The Hartree–Fock weight in cyanogen iodide, from energy moments

Cyanogen iodide, ICN, is linear, in the order I–C–N along z. It has I–C = 2.01 Å and C–N = 1.16 Å. Ĥ is the Coulomb Hamiltonian of 10 electrons (28 more are frozen) in 8 orbitals: 9σ² 3π⁴ 4π⁴ of Hartree–Fock (RHF) in def2-TZVP (whose core potential replaces a further 28 electrons, not counted in the labels), and the span of their 3 most occupied MP2 natural virtuals. Its rounded integrals define a finite-basis problem, not the continuum one. Energies are in mEh, with totals counted from E(RHF) = −388.981 Eh. The Fock levels are 9σ −563, 3π −521, 4π −413, 5π 296 and 10σ 703. Percentages are uncertified weights of vectors in excitations i → a of the RHF determinant (only the largest are listed).

ψ is the lowest of 326 ¹A₁ states (in C₂v), with energy E₀. Bound w = |⟨Φ|ψ⟩|², for the RHF determinant Φ, from its Lanczos coefficients a_k (diagonal) and b_k, which encode its energy moments, and a sharp floor under the second level. Bounds are rounded outwards. Widths are taken from the printed bounds; other table entries, intermediate steps and diagnostics use unrounded values.

As exceptions, (V/D)², the share of the variance and the share of the slack come from the printed numbers.

The second ¹A₁ level (49% 4π → 5π), rounded down, is β = 305. A verified Cholesky factorization of Ĥ − β plus a rank-one term proves that only ψ lies below it (this step needs the whole matrix, and is not timed below). So w is Φ's whole weight below 305. These are the heaviest excitations in ψ, each with the norm V and mean energy D of its part of ĤΦ, and the first-order weight (V/D)² (all uncertified):
excitation | coupling V | energy D | (V/D)² | weight in ψ
3π² → 5π² | 253 | 1370 | 0.034 | 0.030
3π 4π → 5π² | 176 | 1384 | 0.016 | 0.016
4π² → 5π² | 95 | 1398 | 0.0046 | 0.0045
9σ 3π → 5π 10σ | 163 | 1762 | 0.0086 | 0.0038
9σ 4π → 5π 10σ | 128 | 1570 | 0.0066 | 0.0034

Their V² make up 92% of the variance, b₁² = 398.90². With a₁ = 0, Cantelli's inequality gives w ≥ 305²/(305² + 398.90²) ≈ 0.368. Next, a₂ = 1743.10, so the Ritz values are 871.55 ∓ √(871.55² + 398.90²) = −86.95 and 1830.05. As E₀ is below the first, averaging (Ĥ − 1830.05)² in Φ gives w ≤ (398.90² + 1830.05²)/1917.00² ≈ 0.955 (Gauss). For the other side, the pivots of the Lanczos matrix minus β start from d₁ = −305, with d₂ = 1743.10 − 305 + 398.90²/305 = 1959.8. Closing the chain with a* = β + b₂²/d₂ = 305 + 684.68²/1959.8 = 544.2 makes β an eigenvalue, with the levels −134.1, 305 and 2116.4 (Gauss–Radau) and the lowest eigenvector (1, −0.3363, 0.3394). No spectrum with these moments has less weight below β (Chebyshev–Markov–Stieltjes), so w ≥ 1/(1 + 0.3363² + 0.3394²) ≈ 0.814.

Repeating this for 8 steps (0.4 ms to find a_k and b_k), the lowest levels also enclose E₀ (Lehmann, Ritz). The last column uses the uncertified w = 0.93640:
k | a_k | b_k | d_k | a* | E₀ ≥ | E₀ ≤ | w ≥ | w ≤ | width/(1 − w)
1 | 0 | 399 | −305 | −217 | −521.8 | 0 | 0.368 | 1 | 9.9
2 | 1743 | 685 | 1960 | 544 | −134.2 | −86.9 | 0.814 | 0.955 | 2.2
3 | 2583 | 965 | 2039 | 762 | −102.5 | −95.6 | 0.915 | 0.943 | 0.44
4 | 2251 | 976 | 1489 | 945 | −98.8 | −97.3 | 0.9309 | 0.9383 | 0.12
5 | 2714 | 1165 | 1769 | 1073 | −98.01 | −97.66 | 0.9350 | 0.9371 | 0.033
6 | 2892 | 1986 | 1819 | 2474 | −97.90 | −97.74 | 0.9356 | 0.9368 | 0.019
7 | 4801 | 1573 | 2327 | 1369 | −97.835 | −97.788 | 0.93611 | 0.93648 | 0.0058
8 | 4310 | 1728 | 2941 | 1320 | −97.810 | −97.797 | 0.93631 | 0.93643 | 0.0019

At k = 3, 76% of the slack is in the lower bound, whose spectrum puts 0.036 at 305. The true second level has no weight, and the heaviest excited levels have 0.019 at 1183 (52% 3π² → 5π²), 0.0079 at 1606 (38% 9σ 3π → 5π 10σ) and 0.013 at 1887 (51% 9σ² → 10σ²), uncertified. Lowering β to 104 or −17 would leave w ≥ 0.858 or 0.606. Knowing E₀ = −97.80 would give Eckart's w ≥ 305/402.80 ≈ 0.757, and Gordon's w ≤ 1/(1 + (97.80/398.90)²) ≈ 0.944, and then [0.918, 0.939] at k = 2, [0.9333, 0.9368] at k = 3 and [0.93576, 0.93652] at k = 4.

Varying C–N, with new orbitals each time:
C–N | b₁ | a₂ | b₂ | β | w ≥ (Cantelli) | w at k = 2 | w later | heaviest excitation
1.16 Å | 399 | 1743 | 685 | 305 | 0.368 | [0.814, 0.955] | [0.9350, 0.9371] at k = 5 | 3.0% 3π² → 5π²
1.40 Å | 451 | 1627 | 766 | 137 | 0.084 | [0.558, 0.938] | [0.8890, 0.8927] at k = 7 | 3.4% 3π 4π → 5π²
1.60 Å | 481 | 1500 | 800 | 35 | 0.005 | [0.304, 0.921] | [0.8334, 0.8360] at k = 9 | 7.7% 4π² → 5π²
1.90 Å | 420 | 1237 | 827 | −47 | none | [0.060, 0.914] | [0.7083, 0.7118] at k = 11 | 11% 4π² → 5π²

So w falls at each step from 1.16 Å to 1.90 Å.